Which solvable potential comes closest to a Navarro–Frenk–White halo?

In the continuum in three dimensions, H = −½∇² + V(r) (ħ = 1, unit mass), with V(r) = −2 ln(1 + r)/r. With n radial nodes, bound the levels (n = 0, ℓ = 0), (n = 0, ℓ = 1), (n = 1, ℓ = 0) and (n = 0, ℓ = 2) by pointwise comparison with solvable potentials. Errors, in brackets, are relative to the binding energy.

Bounds are rounded outwards (lower ones down, upper ones up). Errors and the gap come from the printed numbers.

Let U be V plus the centrifugal term. If U − W ≥ c everywhere, min–max puts each level above c plus W's level, and U − W ≤ c puts it below. Each c is proved in interval arithmetic, for rounded parameters. Only some of the forms tried are listed. On each side the last is the best, leaving aside any that barely improves on a simpler one. Errors are measured from the middle of the node count's interval.

For n = 0, ℓ = 0, U = −2 ln(1 + r)/r, and a validated node count gives −0.9097 < E < −0.9096.
- The Coulomb form, W = ½[s(s − 1)/r² − b/r], has the level ½[−b²/(2n + 2s)²]. With s = 1 and b = 1.3: W = −0.65/r and U − W ≥ −0.7886, tightest at r ≈ 1.5. Adding ½[−(1.3/2)²] ≈ −0.2113 gives E ≥ −1.000 (9.9%).
- The Pöschl–Teller form, W = ½[α²s(s − 1)/sinh²(αr) − α²b(b + 1) sech²(αr)], has the level ½[−α²(b − s − 2n)²] if b > s + 2n. With α = 0.49, s = 0.91 and b = 2.02: W = −0.009832095/sinh²(0.49r) − 0.73235302 sech²(0.49r) and U − W ≥ −0.7848, tightest at r ≈ 0.64 and 2.7. Adding ½[−(0.49·1.11)²] ≈ −0.1479 gives E ≥ −0.933 (2.6%).
- From below, the search found no gain from moving s away from 1 in the Coulomb form.
- The oscillator form, W = ½[s(s − 1)/r² + b²r²], has the level ½[b(4n + 2s + 1)]. With s = 1 and b = 0.287: W = 0.0411845r² and U − W ≤ −1.256, tightest at r ≈ 2.3. Adding ½[0.287·3] ≈ 0.4305 gives E ≤ −0.825 (9.3%).
- Pöschl–Teller, with α = 0.22, s = 1 and b = 6.92: W = −1.32631488 sech²(0.22r) and U − W ≤ 0.0016, tightest at r ≈ 2.1 and ∞. Adding ½[−(0.22·5.92)²] ≈ −0.8481 gives E ≤ −0.846 (7.0%).
- The trigonometric Rosen–Morse form, W = ½[s(s − 1)α²/sin²(αr) − bα cot(αr)], has the level ½[−b²/(2n + 2s)² + α²(n + s)²] inside a wall at π/α. With α = 0.41, s = 1.33 and b = 1.62: W = 0.036889545/sin²(0.41r) − 0.3321 cot(0.41r) and U − W ≤ −0.8479, tightest at r ≈ 0.78 and 3.0. Adding ½[0.5453² − (1.62/2.66)²] ≈ −0.0368 gives E ≤ −0.884 (2.8%).
- From above, the search found no gain from moving s away from 1 in the oscillator form.
The gap is 5.4%. This is how far the two best curves lie from U:
r | 0.52 | 1.1 | 2 | 3.3 | 4.8
probability inside r | 2% | 15% | 49% | 86% | 98%
Pöschl–Teller, below | 0.0094 | 0.0215 | 0.0107 | 0.0093 | 0.0788
trigonometric Rosen–Morse, above | 0.0525 | 0.0095 | 0.0098 | 0.0013 | 0.0672

For n = 0, ℓ = 1, U = −2 ln(1 + r)/r + 1/r², and a validated node count gives −0.66416 < E < −0.66415.
- Coulomb, with s = 2 and b = 2.61: W = 1/r² − 1.305/r and U − W ≥ −0.4894, tightest at r ≈ 3.1. Adding ½[−(2.61/4)²] ≈ −0.2129 gives E ≥ −0.703 (5.8%).
- Pöschl–Teller, with α = 0.26, s = 1.7 and b = 3.64: W = 0.040222/sinh²(0.26r) − 0.57086848 sech²(0.26r) and U − W ≥ −0.54435, tightest at r ≈ 1.9 and 4.6. Adding ½[−(0.26·1.94)²] ≈ −0.12721 gives E ≥ −0.6716 (1.1%).
- Kratzer, with s = 3.9 and b = 8.65: W = 5.655/r² − 4.325/r and U − W ≤ 0.0005, tightest at r ≈ 3.1 and ∞. Adding ½[−(8.65/7.8)²] ≈ −0.6149 gives E ≤ −0.614 (7.6%).
- Pöschl–Teller, with α = 0.14, s = 2 and b = 9.98: W = 0.0196/sinh²(0.14r) − 1.07388792 sech²(0.14r) and U − W ≤ 0.0001, tightest at r ≈ 3.7 and ∞. Adding ½[−(0.14·7.98)²] ≈ −0.62407 gives E ≤ −0.623 (6.2%).
- Trigonometric Rosen–Morse, with α = 0.19, s = 2.49 and b = 3.28: W = 0.066967305/sin²(0.19r) − 0.3116 cot(0.19r) and U − W ≤ −0.55487, tightest at r ≈ 1.9 and 4.6. Adding ½[0.4731² − (3.28/4.98)²] ≈ −0.10499 gives E ≤ −0.6598 (0.66%).

For n = 1, ℓ = 0, U = −2 ln(1 + r)/r, and a validated node count gives −0.5841 < E < −0.5840.
- Coulomb, with s = 1 and b = 2.61: W = −1.305/r and U − W ≥ −0.4894, tightest at r ≈ 3.1. Adding ½[−(2.61/4)²] ≈ −0.2129 gives E ≥ −0.703 (20%).
- Pöschl–Teller, with α = 0.29, s = 0.82 and b = 4.03: W = −0.00620658/sinh²(0.29r) − 0.852391345 sech²(0.29r) and U − W ≥ −0.5502, tightest at r ≈ 0.74 and 5.6. Adding ½[−(0.29·1.21)²] ≈ −0.0616 gives E ≥ −0.612 (4.8%).
- Oscillator, with s = 1 and b = 0.106: W = 0.005618r² and U − W ≤ −0.8499, tightest at r ≈ 5.7. Adding ½[0.106·7] ≈ 0.3710 gives E ≤ −0.478 (18%).
- Pöschl–Teller, with α = 0.11, s = 1 and b = 12.1: W = −0.9589855 sech²(0.11r) and U − W ≤ 0.0022, tightest at r ≈ 4.9 and ∞. Adding ½[−(0.11·9.1)²] ≈ −0.5010 gives E ≤ −0.498 (15%).
- Trigonometric Rosen–Morse, with α = 0.22, s = 1.53 and b = 2.43: W = 0.01962378/sin²(0.22r) − 0.2673 cot(0.22r) and U − W ≤ −0.601, tightest at r ≈ 0.91 and 6.0. Adding ½[0.5566² − (2.43/5.06)²] ≈ 0.0396 gives E ≤ −0.561 (3.9%).

For n = 0, ℓ = 2, U = −2 ln(1 + r)/r + 3/r², and a validated node count gives −0.51689 < E < −0.51688.
- Coulomb, with s = 3 and b = 3.74: W = 3/r² − 1.87/r and U − W ≥ −0.3429, tightest at r ≈ 4.8. Adding ½[−(3.74/6)²] ≈ −0.1943 gives E ≥ −0.538 (4.1%).
- Pöschl–Teller, with α = 0.17, s = 2.47 and b = 5.22: W = 0.052466505/sinh²(0.17r) − 0.46916838 sech²(0.17r) and U − W ≥ −0.41105, tightest at r ≈ 3.3 and 6.9. Adding ½[−(0.17·2.75)²] ≈ −0.10928 gives E ≥ −0.5204 (0.68%).
- Pöschl–Teller, with α = 0.1, s = 3 and b = 12.9: W = 0.03/sinh²(0.1r) − 0.89655 sech²(0.1r) and U − W ≤ 0.0008, tightest at r ≈ 5.5 and ∞. Adding ½[−(0.1·9.9)²] ≈ −0.4901 gives E ≤ −0.489 (5.4%).
- Kratzer, with s = 5.17 and b = 10.3: W = 10.77945/r² − 5.15/r and U − W ≤ 0.003, tightest at r ≈ 4.7. Adding ½[−(10.3/10.34)²] ≈ −0.4961 gives E ≤ −0.493 (4.6%).
- Trigonometric Rosen–Morse, with α = 0.11, s = 3.64 and b = 4.73: W = 0.05813808/sin²(0.11r) − 0.26015 cot(0.11r) and U − W ≤ −0.38456, tightest at r ≈ 6.8. Adding ½[0.4004² − (4.73/7.28)²] ≈ −0.13091 gives E ≤ −0.5154 (0.29%).

By these comparisons, the step from (n = 0, ℓ = 1) up to (n = 1, ℓ = 0) is between 0.047 and 0.111, which proves their order.